Contact forces on a line: energy bounds for ABCD with masses 2 : 1 : 6 : 4

Particles on a continuous line, at zero total momentum, have H = Σpᵢ²/2mᵢ − Σgᵢⱼ δ(xᵢ − xⱼ), with ħ = 1, masses m_A = 2, m_B = 1, m_C = 6 and m_D = 4, and couplings g_AB = 4, g_AC = −1, g_AD = 2, g_BC = 1, g_BD = 0 and g_CD = 2. Bound the bottom E of the spectrum of ABCD, and test its stability.

Bounds given as decimals are rounded outwards (lower ones down, upper ones up), and decimal values of ε down. Percentages come from the printed numbers.

Pairs. If the kinetic energy is shared out as Σaᵢⱼpᵢⱼ², with pᵢⱼ conjugate to xᵢ − xⱼ, each attractive pair contributes at least −g²/4a. With μ the reduced mass, the naive a = 1/(6μ) drops the pairs' overall motion, and Hall and Post's a = (mᵢ + mⱼ)/(2μΣm) does not. Their optimized version also mixes spectators' momenta into each pᵢⱼ (particles are numbered alphabetically). Percentages are gaps to the best upper bound, relative to its size.
The attractive pairs AB, AD, BC and CD get a = (1/4, 1/8, 7/36, 5/72) and E ≥ −16 − 8 − 9/7 − 72/5 = −1389/35 (202%), or a = (9/52, 9/52, 49/156, 25/156) and E ≥ −208/9 − 52/9 − 39/49 − 156/25 ≥ −35.93 (173%). With p₁₂ = (p₁ − p₂)/2 + (125/652)p₃ + (145/652)p₄, p₁₄ = (p₁ − p₄)/2 + (59/480)p₂ − (143/480)p₃, p₂₃ = (p₂ − p₃)/2 − (34/383)p₁ − (135/383)p₄ and p₃₄ = (p₃ − p₄)/2 − (9/115)p₁ + (1/115)p₂, the shares can be a = (0.6472, 0.2783, 0.1775, 0.1924), rounded down, and E ≥ −16.38 (25%).

Orderings. Cut space into the orderings of the particles, and split each contact's g into shares y and y′ for the two orderings that meet there. In one ordering, give the particles numbers u that step up by y from left to right. Completing the squares |∂ᵢΨ + 2mᵢuᵢΨ|², with Σmu shifted to 0, absorbs those shares and leaves the energy ε = −2[Σmu² − (Σmu)²/Σm], so E ≥ min ε. One choice is y = g/2. Another is Barta's, 2mᵢuᵢ = −∂ᵢ ln ψ for ψ = exp(−Σκᵢⱼ|xᵢ − xⱼ|) with κ = μg, and then ε is ψ's local energy. Mirror images are counted together.
Here κ = 8/3 (AB), −3/2 (AC), 8/3 (AD), 6/7 (BC), 0 (BD) and 24/5 (CD).
ordering | ε for y = g/2 | 2mu from ψ | its ε
ABCD | −431/13 | −23/6, 38/21, −381/70, 112/15 | −14.75
ABDC | −356/13 | −23/6, 38/21, −32/15, 291/70 | −7.32
ACBD | −21/13 | −23/6, −501/70, 74/21, 112/15 | −21.12
ACDB | −71/13 | −23/6, −501/70, 112/15, 74/21 | −21.12
ADBC | −89/13 | −23/6, −32/15, 38/21, 291/70 | −7.32
ADCB | −206/13 | −23/6, −32/15, 171/70, 74/21 | −10.95
BACD | −151/13 | −74/21, 3/2, −381/70, 112/15 | −16.21
BADC | −440/13 | −74/21, 3/2, −32/15, 291/70 | −8.79
BCAD | −45/13 | −74/21, −171/70, −3/2, 112/15 | −14.24
BDAC | −41/13 | −74/21, −112/15, 41/6, 291/70 | −26.30
CABD | −17 | −291/70, −41/6, 74/21, 112/15 | −26.30
CBAD | −65 | −291/70, −38/21, −3/2, 112/15 | −10.61
Halving is limited by CBAD, where u = (0, 1/2, 5/2, 7/2) and E ≥ −2[247/4 − (39/2)²/13] = −65 (395%). Barta's choice is limited by BDAC, and gives E ≥ −26.30 (100%).

Best shares. Maximizing min ε, with y + y′ ≥ g at each contact, is a convex problem, whose solution is rounded here. The last column compares its multipliers with the orderings' probabilities in the best one-term trial state, each rounded so that they add up to 1.
ordering | y | ε | probability
ABCD | 1.94, −0.98, 1.11 | −13.58 | 0.102 / 0.105
ABDC | 2.16, −1.1, 0.89 | −13.55 | 0.102 / 0.138
ACBD | 0.13, 1.98, −0.72 | −13.58 | 0.040 / 0.034
ACDB | 0.13, 1.26, 0.72 | −13.58 | 0.082 / 0.066
ADBC | 1.23, 1.1, −0.35 | −13.71 | 0.053 / 0.063
ADCB | 0.74, 0.74, 1.35 | −13.58 | 0.095 / 0.095
BACD | 2.06, −0.68, 1.2 | −13.67 | 0.144 / 0.134
BADC | 1.84, 0.05, 0.8 | −13.62 | 0.136 / 0.177
BCAD | 1.78, −0.32, 1.26 | −13.54 | 0.064 / 0.061
BDAC | 0.59, 1.95, −1.13 | −13.56 | 0.095 / 0.057
CABD | −1.13, 2.54, −0.59 | −13.56 | 0.046 / 0.029
CBAD | −0.78, 1.46, 0.77 | −13.63 | 0.041 / 0.041
So E ≥ −13.71, and with six decimals in y, E ≥ −13.60 (3.5%, 0.1 s).

Upper bounds. The state exp(−Σ c × gap between neighbours) is continuous if each rate c depends only on the two groups that the gap separates, and an ordering then has weight Π1/c, as does its mirror image.
Barta's ψ has c = 23/6 (A|BCD), 74/21 (B|ACD), 291/70 (C|ABD), 112/15 (D|ABC), 85/42 (AB|CD), 1154/105 (AC|BD) and 179/30 (AD|BC), and the weighted mean of its unrounded ε gives E ≤ −12.24. Rates (4.6, 3.6, 5.4, 7.1, 3.2, 10, 7) give −12.91, and a sum of six such terms gives −13.14 (3.9 s).

Result. The same method bounds the fragments, whose energies are the break-up thresholds. For the whole cluster, −13.60 ≤ E ≤ −13.14. The thresholds obey E(CD) + E(AB) ≥ −10.14, E(ABD) ≥ −8.46, E(ACD) ≥ −6.60 and E(ABC) ≥ −5.75, and the rest are no lower than the last, so ABCD is stable by at least 3.0.